Frustrating spins 1/2 on a polyhedron of 10 triangles and 3 quadrilaterals

All 10 sites have spin s = 1/2. H = Σ J Sᵢ·Sⱼ over 21 bonds:
J = 2 on 2–6, 4–5, 8–9
J = 1 on 1–2, 1–4, 1–8, 2–3, 2–7, 3–4, 4–10, 7–8, 8–10
J = x on 3–5, 3–6, 5–6, 5–9, 5–10, 6–7, 6–9, 7–9, 9–10
As x rises from 0, bound the first point x* at which the ground state's total spin changes.

Bounds are rounded outwards (lower ones down, upper ones up), and the intercepts and slopes of the states' lines are rounded up. Percentages come from the printed bounds.

Write H = A + xB. For x ≤ 0, Lieb–Mattis applies to the sublattices {1,3,5,6,7,9,10} and {2,4,8}, of spins 7×1/2 = 7/2 and 3×1/2 = 3/2, so S = 2. Let E be the lowest energy with S = 2, and F that of the other 5 sectors. Certified diagonalization (<0.1 s) gives, at x = 0:
S | multiplets | energy ≥ | slope ⟨B⟩ ≤
0 | 42 | −4.894 | 0.326
1 | 90 | −5.323 | 0.773
2 | 75 | −5.867 | 1.666
3 | 35 | −3.047 | 2.113
4 | 9 | 0.131 | 2.251
5 | 1 | 3.749 | 2.251

Split B into solvable pieces, with S(…) summing spins:
  0.5 S(3,5,6)² ≥ 0.5×(1/2)×(3/2) = 0.375; likewise S(5,9,10)² and S(6,7,9)²
Subtract the squares' s(s+1) terms, 4.5×0.75 = 3.375. So B ≥ 3×0.375 − 3.375 = −2.25. By Weyl, F ≥ −5.323 − 2.25x while E's state at x = 0 gives E ≤ −5.866 + 1.666x, so x* ≥ 0.543/3.916 ≥ 0.138.

E and F are concave, so they lie above their chords and below their states' lines ⟨A⟩ + x⟨B⟩. The spin holds while one of E's lines is under F's chords, and has changed once one of F's lines is under E's chords. A coarse scan first finds the spin changed at x = 1, so start there.
x = 1: E ≥ −4.811 with line −5.02 + 0.211x, and F ≥ −5.436 (S = 0) with line −3.613 − 1.822x.
  −5.866 + 1.666x minus F's chord is −0.543 at 0 and 1.236 at 1, so x* ≥ 1×0.543/1.779 ≥ 0.30.
  −3.613 − 1.822x minus E's chord is 2.254 at 0 and −0.624 at 1, so x* ≤ 1×2.254/2.878 ≤ 0.79.
x = 0.5: E ≥ −5.153 with line −5.714 + 1.124x, and F ≥ −5.027 (S = 1) with line −5.116 + 0.18x.
  [0, 0.5] is safe: at worst, at 0.5, −5.152 < −5.027.
  −5.714 + 1.124x minus F's chord is −0.125 at 0.5 and 0.846 at 1, so x* ≥ 0.5 + 0.5×0.125/0.971 ≥ 0.56.
  −3.613 − 1.822x minus E's chord is 0.629 at 0.5 and −0.624 at 1, so x* ≤ 0.5 + 0.5×0.629/1.253 ≤ 0.76.
x = 0.7: E ≥ −4.961 with line −5.511 + 0.788x, and F ≥ −5.091 (S = 1) with line −4.648 − 0.632x.
  −5.714 + 1.124x minus F's chord is −0.125 at 0.5 and 0.1638 at 0.7, so x* ≥ 0.5 + 0.2×0.125/0.2888 ≥ 0.586.
  −4.648 − 0.632x minus E's chord is 0.189 at 0.5 and −0.1294 at 0.7, so x* ≤ 0.5 + 0.2×0.189/0.3184 ≤ 0.619.
x = 0.6: E ≥ −5.049 with line −5.625 + 0.963x, and F ≥ −5.038 (S = 1) with line −4.806 − 0.384x.
  [0.5, 0.6] is safe: at worst, at 0.6, −5.047 < −5.038.
  −5.625 + 0.963x minus F's chord is −0.0092 at 0.6 and 0.1401 at 0.7, so x* ≥ 0.6 + 0.1×0.0092/0.1493 ≥ 0.6061.
  −4.806 − 0.384x minus E's chord is 0.0126 at 0.6 and −0.1138 at 0.7, so x* ≤ 0.6 + 0.1×0.0126/0.1264 ≤ 0.6100.
x = 0.612: E ≥ −5.0368 with line −5.6135 + 0.9426x, and F ≥ −5.0424 (S = 1) with line −4.7775 − 0.4328x.
  −5.6135 + 0.9426x minus F's chord is −0.00994 at 0.6 and 0.0057712 at 0.612, so x* ≥ 0.6 + 0.012×0.00994/0.0157112 ≥ 0.6075.
  −4.7775 − 0.4328x minus E's chord is 0.01182 at 0.6 and −0.0055736 at 0.612, so x* ≤ 0.6 + 0.012×0.01182/0.0173936 ≤ 0.6082.

So 0.6075 ≤ x* ≤ 0.6082. The width is 0.12% of the lower end, and Weyl's bound reached 23% of that end. To first order in x, S = 1 would cross at (−5.323 + 5.867)/(1.666 − 0.773) ≈ 0.609. Classical spins start to cant near 0.236. Further diagonalization finds a ground state with S = 1 at x = 0.61; S = 0 at x = 1, 1.5, 2, 3 and 5; S = 1 at x = 10.